A local average in the repulsive lattice gas on the dice lattice

The infinite dice lattice has sites A, B and C in each cell (x,y). The bonds are A–B, A–B(−1,0), A–B(0,−1), B–C, B–C(−1,0), B–C(0,−1) and their translates, where a bare letter means cell 0. Each site holds n = 0 or 1 particles. The Boltzmann weight has a factor (1/2)^(nᵢnⱼ) for each bond and (1/2)^nᵢ for each site. Bound ⟨nᵢ⟩ on site A, averaged over the lattice's symmetries, in any periodic Gibbs state.

Bounds are rounded outwards (lower ones down, upper ones up), and the gaps between them come from the printed numbers.

Averaging over lattice symmetries keeps a state Gibbs. In a Gibbs state any finite set of free sites has Boltzmann probabilities given its boundary (the Dobrushin–Lanford–Ruelle equations), but the boundary's distribution is unknown. So any quantity's average lies between its least and greatest conditional mean, and terms that average to zero by symmetry may be added to it first. The tables give these conditional means, with one boundary state for each distinct row of means, and in each ⟨X⟩ is the wanted average.

Let site 0 = A be free, with the boundary 1 = B, 2 = B(−1,0), 3 = B(0,−1). Take X = n₀.
boundary | odds 0:1 | X
000 | 2:1 | 1/3
001 | 4:1 | 1/5
011 | 8:1 | 1/9
111 | 16:1 | 1/17
X is least at 111, so ⟨X⟩ ≥ 1/17. X is greatest at 000, so ⟨X⟩ ≤ 1/3.

Let sites 0 = B(−1,0) and 1 = A be free, with the boundary 2 = A(−1,0), 3 = A(−1,1), 4 = C(−1,0), 5 = C(−2,0), 6 = C(−1,−1), 7 = B, 8 = B(0,−1). Take X = n₁, Y = n₀, V = (n₇ + n₈)/2 and W = (n₂ + n₃ + n₄ + n₅ + n₆)/5. By symmetry ⟨Y⟩ = ⟨V⟩ and ⟨X⟩ = ⟨W⟩.
boundary | odds 00:01:10:11 | X | Y | V | W | X − (7/25)(Y − V) + (8/71)(X − W) | X − (15/61)(Y − V) + (5/32)(X − W)
0000000 | 8:4:4:1 | 5/17 | 5/17 | 0 | 0 | 0.245 | 0.268
0000001 | 16:4:8:1 | 5/29 | 9/29 | 1/2 | 0 | 0.245 | 0.246
0000011 | 32:4:16:1 | 5/53 | 17/53 | 1 | 0 | 0.295 | 0.276
0000100 | 16:8:4:1 | 9/29 | 5/29 | 0 | 1/5 | 0.275 | 1009/3538
0000101 | 32:8:8:1 | 9/49 | 9/49 | 1/2 | 1/5 | 0.270 | 0.259
0000111 | 64:8:16:1 | 9/89 | 17/89 | 1 | 1/5 | 0.316 | 0.285
0001100 | 32:16:4:1 | 17/53 | 5/53 | 0 | 2/5 | 0.285 | 0.285
0001101 | 64:16:8:1 | 17/89 | 9/89 | 1/2 | 2/5 | 0.279 | 0.256
0001111 | 128:16:16:1 | 17/161 | 17/161 | 1 | 2/5 | 0.323 | 0.280
0011100 | 64:32:4:1 | 33/101 | 5/101 | 0 | 3/5 | 0.282 | 0.272
0011101 | 128:32:8:1 | 33/169 | 9/169 | 1/2 | 3/5 | 0.275 | 0.242
0011111 | 256:32:16:1 | 33/305 | 17/305 | 1 | 3/5 | 0.317 | 0.264
0111100 | 128:64:4:1 | 65/197 | 5/197 | 0 | 4/5 | 0.270 | 0.250
0111101 | 256:64:8:1 | 65/329 | 9/329 | 1/2 | 4/5 | 0.262 | 0.220
0111111 | 512:64:16:1 | 65/593 | 17/593 | 1 | 4/5 | 0.304 | 0.241
1111100 | 256:128:4:1 | 129/389 | 5/389 | 0 | 1 | 0.253 | 0.224
1111101 | 512:128:8:1 | 129/649 | 9/649 | 1/2 | 1 | 0.2446 | 0.193
1111111 | 1024:128:16:1 | 0.1104 | 17/1169 | 1 | 1 | 0.286 | 0.214
X − (7/25)(Y − V) + (8/71)(X − W) is least at 1111101, so ⟨X⟩ ≥ 0.2446. X − (15/61)(Y − V) + (5/32)(X − W) is greatest at 0000100, so ⟨X⟩ ≤ 1009/3538.

Using every such identity gives a linear program for the boundary states' probabilities. Each row below adds one set of free sites, which replaces any that it contains. Gaps are relative to |⟨nᵢ⟩|, which is 0.272 at the last row's midpoint.
region added | unknowns | ⟨nᵢ⟩ ≥ | ⟨nᵢ⟩ ≤ | gap | time
each single site | 17 | 0.266 | 0.280 | 5.1% | 0.01 s
B(−1,0), A | 72 | 0.27165 | 0.27238 | 0.27% | 0.02 s
C(−1,−1), B(−1,0), A | 72 | 0.27174 | 0.27225 | 0.19% | 0.02 s
C(−2,0), B(−1,0), A | 148 | 0.27194 | 0.27220 | 0.096% | 0.08 s
B(0,−1), C(0,−1), A(1,−1), A | 148 | 0.27194 | 0.27220 | 0.096% | 0.08 s
C(−1,−1), B(0,−1), C(0,−1), A(1,−1), A | 72 | 0.27194 | 0.27220 | 0.096% | 0.06 s
C(0,−1), C(−1,0), A, B, A(1,0), A(0,1) | 72 | 0.27194 | 0.27220 | 0.096% | 0.1 s
C(0,−1), C(−1,0), A, B, C, A(1,0), A(0,1) | 13 | 0.27194 | 0.27220 | 0.096% | 0.02 s
C(0,−1), B(−1,0), C(−1,0), A, B, C, A(1,0), A(0,1) | 272 | 0.271970 | 0.271998 | 0.010% | 2 s
B(0,−1), C(0,−1), A(1,−1), C(−1,0), A, B, C, A(1,0), A(0,1) | 512 | 0.271980 | 0.271995 | 0.0055% | 14 s

In row 8, the range is [0.0974, 0.3143] from one region and its own symmetries alone, [0.2702, 0.2790] with identities between single sites and [0.2719, 0.2722] with those between pairs. With the weight (1/2)^(nᵢnⱼ) changed to w^(nᵢnⱼ), row 8 gives [0.2698, 0.2710] at w = 1/5, [0.2685, 0.2689] at w = 1/3, [0.2828, 0.2830] at w = 2/3 and [0.2978, 0.2979] at w = 4/5.